A particle in a wavy disc with the harmonics 1, 4 and 5

A hard wall follows (1.5ρ cos t, ρ sin t), with ρ = 1 + 0.3 cos t + 0.05 cos 4t + 0.05 cos 5t. Bound the lowest eigenvalue λ of the continuum −∇² inside.

Bounds, including those on the sums u and v, are rounded outwards (lower ones down, upper ones up). Percentages come from the printed bounds.

The area is 1.57125π, so Faber–Krahn gives λ ≥ 3.680. In polar coordinates, these two sums solve −∇²ψ = k²ψ exactly, for k = 1.96 and 2.03:

u = J₀(1.96r) + 0.65 J₁(1.96r) cos θ + 0.62 J₂(1.96r) cos 2θ − 0.16 J₃(1.96r) cos 3θ + 1.1 J₄(1.96r) cos 4θ + 0.94 J₅(1.96r) cos 5θ
v = J₀(2.03r) + 0.71 J₁(2.03r) cos θ + 0.51 J₂(2.03r) cos 2θ − 0.11 J₃(2.03r) cos 3θ + 0.9 J₄(2.03r) cos 4θ + 0.51 J₅(2.03r) cos 5θ

Along the part of the wall that symmetry doesn't repeat, with each term rounded to three decimals and left out if that gives zero:

t | r, θ | u on the wall | v on the wall
0° | 2.100, 0.0° | −0.387 − 0.071 + 0.207 − 0.069 + 0.328 + 0.137 = 0.145 | −0.367 − 0.113 + 0.149 − 0.048 + 0.287 + 0.084 = −0.008
15° | 1.954, 10.1° | −0.403 + 0.234 − 0.058 + 0.214 + 0.067 = 0.054 | −0.399 − 0.037 + 0.178 − 0.041 + 0.189 + 0.041 = −0.069
30° | 1.659, 21.1° | −0.333 + 0.146 + 0.221 − 0.025 + 0.019 − 0.015 = 0.013 | −0.358 + 0.128 + 0.179 − 0.018 + 0.017 − 0.009 = −0.061
45° | 1.436, 33.7° | −0.191 + 0.219 + 0.114 + 0.008 − 0.084 − 0.030 = 0.036 | −0.230 + 0.218 + 0.095 + 0.006 − 0.077 − 0.019 = −0.007
60° | 1.317, 49.1° | −0.088 + 0.202 − 0.040 + 0.031 − 0.087 − 0.009 = 0.009 | −0.131 + 0.209 − 0.034 + 0.023 − 0.080 − 0.006 = −0.019
75° | 1.198, 68.1° | 0.030 + 0.129 − 0.189 + 0.028 + 0.003 + 0.013 = 0.014 | −0.014 + 0.136 − 0.161 + 0.020 + 0.003 + 0.008 = −0.008
90° | 1.050, 90.0° | 0.191 − 0.227 + 0.041 = 0.005 | 0.149 − 0.194 + 0.038 = −0.007
105° | 0.936, 111.9° | 0.320 − 0.141 − 0.141 − 0.015 + 0.001 − 0.004 = 0.020 | 0.282 − 0.154 − 0.121 − 0.011 + 0.001 − 0.003 = −0.006
120° | 0.917, 130.9° | 0.342 − 0.247 − 0.027 − 0.013 − 0.024 + 0.002 = 0.033 | 0.305 − 0.270 − 0.023 − 0.010 − 0.023 + 0.001 = −0.020
135° | 0.986, 146.3° | 0.263 − 0.314 + 0.080 − 0.004 − 0.023 + 0.006 = 0.008 | 0.223 − 0.341 + 0.069 − 0.003 − 0.022 + 0.004 = −0.070
150° | 1.056, 158.9° | 0.184 − 0.347 + 0.169 + 0.010 + 0.004 + 0.002 = 0.022 | 0.142 − 0.373 + 0.145 + 0.008 + 0.004 + 0.001 = −0.073
165° | 1.063, 169.9° | 0.176 − 0.365 + 0.216 + 0.020 + 0.033 − 0.005 = 0.075 | 0.134 − 0.393 + 0.185 + 0.015 + 0.030 − 0.003 = −0.032
180° | 1.050, 180.0° | 0.191 − 0.372 + 0.227 + 0.022 + 0.041 − 0.008 = 0.101 | 0.149 − 0.401 + 0.194 + 0.017 + 0.038 − 0.005 = −0.008

A fine grid with a bound on the second derivative proves u ≥ 0.0044 and v ≤ −0.0033 on the whole wall. As v(0) = 1, a nodal domain of v lies inside, so λ ≤ 2.03² = 4.1209. If u were negative somewhere inside, that nodal domain would have the level 1.96², and so by Faber–Krahn an area of at least 1.505π. For r ≤ 0.3, |Jₘ(x)| ≤ (x/2)ᵐ/m! gives u ≥ J₀(0.588) − 0.219 > 0. The remaining area 1.48125π is too small. So u is positive, and by Barta λ ≥ 1.96² = 3.8416. Linear programs for the coefficients, which must leave a margin for the gaps in the grid, give:

highest order | lower | upper | gap/upper | time
0 | 1.31 | none found | – | 0.2 s
1 | 2.11 | 5.25 | 60% | 0.3 s
2 | 3.20 | 4.45 | 28% | 0.4 s
4 | 3.86 | 4.11 | 6.1% | 0.7 s
7 | 3.89 | 4.06 | 4.2% | 0.9 s
11 | 3.960 | 3.995 | 0.88% | 1.2 s
17 | 3.963 | 3.991 | 0.70% | 1.7 s

The best lower bound, 3.963, beats Faber–Krahn by 7.7%.